Band bottom of a hexagonal array of quantum dots with space group P6₅

A particle in the infinite continuum has H = −∇²/(4π²) + V. The cell is spanned by two unit vectors 120° apart and a perpendicular one of length 1.6. With centres in fractional coordinates, V = −1 in balls of radius 0.2 centred at (13/60, 2/3, 11/15), (1/3, 0.55, 0.4), (0.45, 47/60, 1/15), (0.55, 13/60, 17/30), (2/3, 0.45, 0.9) and (47/60, 1/3, 7/30); and V = 0 elsewhere. Bound its least energy E₀.

Bounds are rounded outwards (lower ones down, upper ones up), and each term in a sum's upper bound is rounded up. Percentage widths come from the printed numbers.

The balls fill f = 6×(4π/3)×0.2³/(1.6×√3/2) ≈ 0.145104 of the cell. So ⟨V⟩ ≈ −0.145104, its variance is σ² ≈ 0.12405, and −1 ≤ E₀ ≤ −0.1451. Wave vectors are listed in the reciprocal basis, so exp(2πi G·r) is periodic for integers G = (h, j, l), and |G|² = (4/3)[h² + hj + j² + (75/256)l²]. The ground state is periodic, and every wave but the constant has kinetic energy t = |G|² ≥ 0.390625. Temple's bound fails, since 0.390625 − 1 doesn't exceed ⟨V⟩. Capping all those t at 0.390625 lowers H to 0.390625 + V minus 0.390625 times the projector on the constant. So E is a lower bound if 0.390625 + V − E is positive, with harmonic mean at least 0.390625. At E = −0.6914 that mean is 1/(0.145104/0.082025 + 0.854896/1.082025) ≈ 0.39076.

The Fourier coefficients are V(G) = V f F S, where F = 3(sin x − x cos x)/x³ at x = 2π|G| × radius, and S is the mean of exp(−2πi G·r) over the centres. Let w sum |V(G)|² over a set of equivalent G, so that by Parseval the w total σ². Among the first shells, it vanishes for (0, 0, 1), (0, 0, 2) and (0, 0, 3). Off the constant, H ≥ t − 1, so by the Schur complement any E below −0.609375 with Σ w/(t − 1 − E) ≤ ⟨V⟩ − E is a lower bound. Try E = −0.6094, with F and w calculated from unrounded values:

G | count | t | x | F | S | w | w/(t − 0.3906) ≤
(1, 0, 0) | 6 | 4/3 | 1.45 | 0.805 | −0.414 | 0.014046 | 0.01490
(1, 0, 1) | 12 | 331/192 | 1.65 | 0.753 | 0.113 + 0.174i | 0.00613 | 0.00460
(1, 0, 2) | 12 | 139/48 | 2.14 | 0.611 | −0.331 + 0.063i | 0.01074 | 0.00429
(1, 1, 0) | 6 | 4 | 2.51 | 0.495 | 0.530 | 0.008715 | 0.00242
(1, 1, 1) | 12 | 281/64 | 2.63 | 0.458 | −0.226 − 0.507i | 0.01630 | 0.00408

The remaining 0.0681, or 55% of σ², has t ≥ 931/192 and adds at most 0.01528. The total, 0.04557, is under ⟨V⟩ − E ≥ 0.46429, so E₀ ≥ −0.6094, which beats −0.6914.

In real space, cut out a ball of radius 0.274 around each dot, with a free (Neumann) wall, which can only lower the energy. These don't overlap, and H ≥ 0 between them. At E = −0.4143 the radial solution sin(qr)/r has q ≈ 4.8086, no node, and u′/u ≈ −1.6458 at r = 0.2. The outer solution, with decay rate 4.0442 and no slope at the wall, has the lower value −1.6461 there. Joined, they make a positive u with Hu ≥ Eu, so E₀ ≥ −0.4143, which is better than −0.6094.

Now keep all waves below t = Λ, and write [g] for a function's matrix in them. Schur's bound subtracts ([V²] − [V]²)/(Λ − 1 − E) from [V]. Capping the kinetic energy at Λ replaces [V] by [1/(Λ + V − E)]⁻¹ − Λ + E, since a positive g is at least [1/g]⁻¹. Either way, E is a lower bound if t plus that matrix has no eigenvalue below E.

waves | Λ | Ritz (upper) | Schur | capped | width/(⟨V⟩ − E₀) | time
1 | 0.391 | −0.14 | −0.80 | −0.70 | 1519% | 6 ms
23 | 2.90 | −0.159 | −0.219 | −0.212 | 144% | 8 ms
43 | 4.39 | −0.166 | −0.197 | −0.194 | 76% | 17 ms
135 | 8.85 | −0.1807 | −0.1863 | −0.1859 | 14% | 0.1 s
391 | 52/3 | −0.1813 | −0.1837 | −0.1836 | 6.2% | 1.1 s
989 | 31.1 | −0.18197 | −0.18278 | −0.18277 | 2.2% | 15 s

So −0.18277 ≤ E₀ ≤ −0.18197. The table's percentages take ⟨V⟩ − E₀ as 0.036866. From 135 waves on, the width falls about as Λ^−1.5. The Ritz state has kinetic energy 0.043, and 22% of its weight in the balls, which fill 15%.

Second-order perturbation theory has Σw/t ≈ 0.01053 + 0.00356 + 0.00371 + 0.00218 + 0.00371, plus at most 0.01405. Its energy, in [−0.1829, −0.1687], isn't placed on either side of E₀ by these bounds.

At other strengths:

V scaled by | ⟨V⟩ | capped, one wave | E₀ from 391 waves
−1 | 0.1451 | 0.0420 | [0.1176, 0.1190]
0.25 | −0.0363 | −0.0680 | [−0.03839, −0.03827]
1 | −0.1451 | −0.6914 | [−0.1836, −0.1813]
4 | −0.5804 | −3.6712 | [−1.453, −1.401]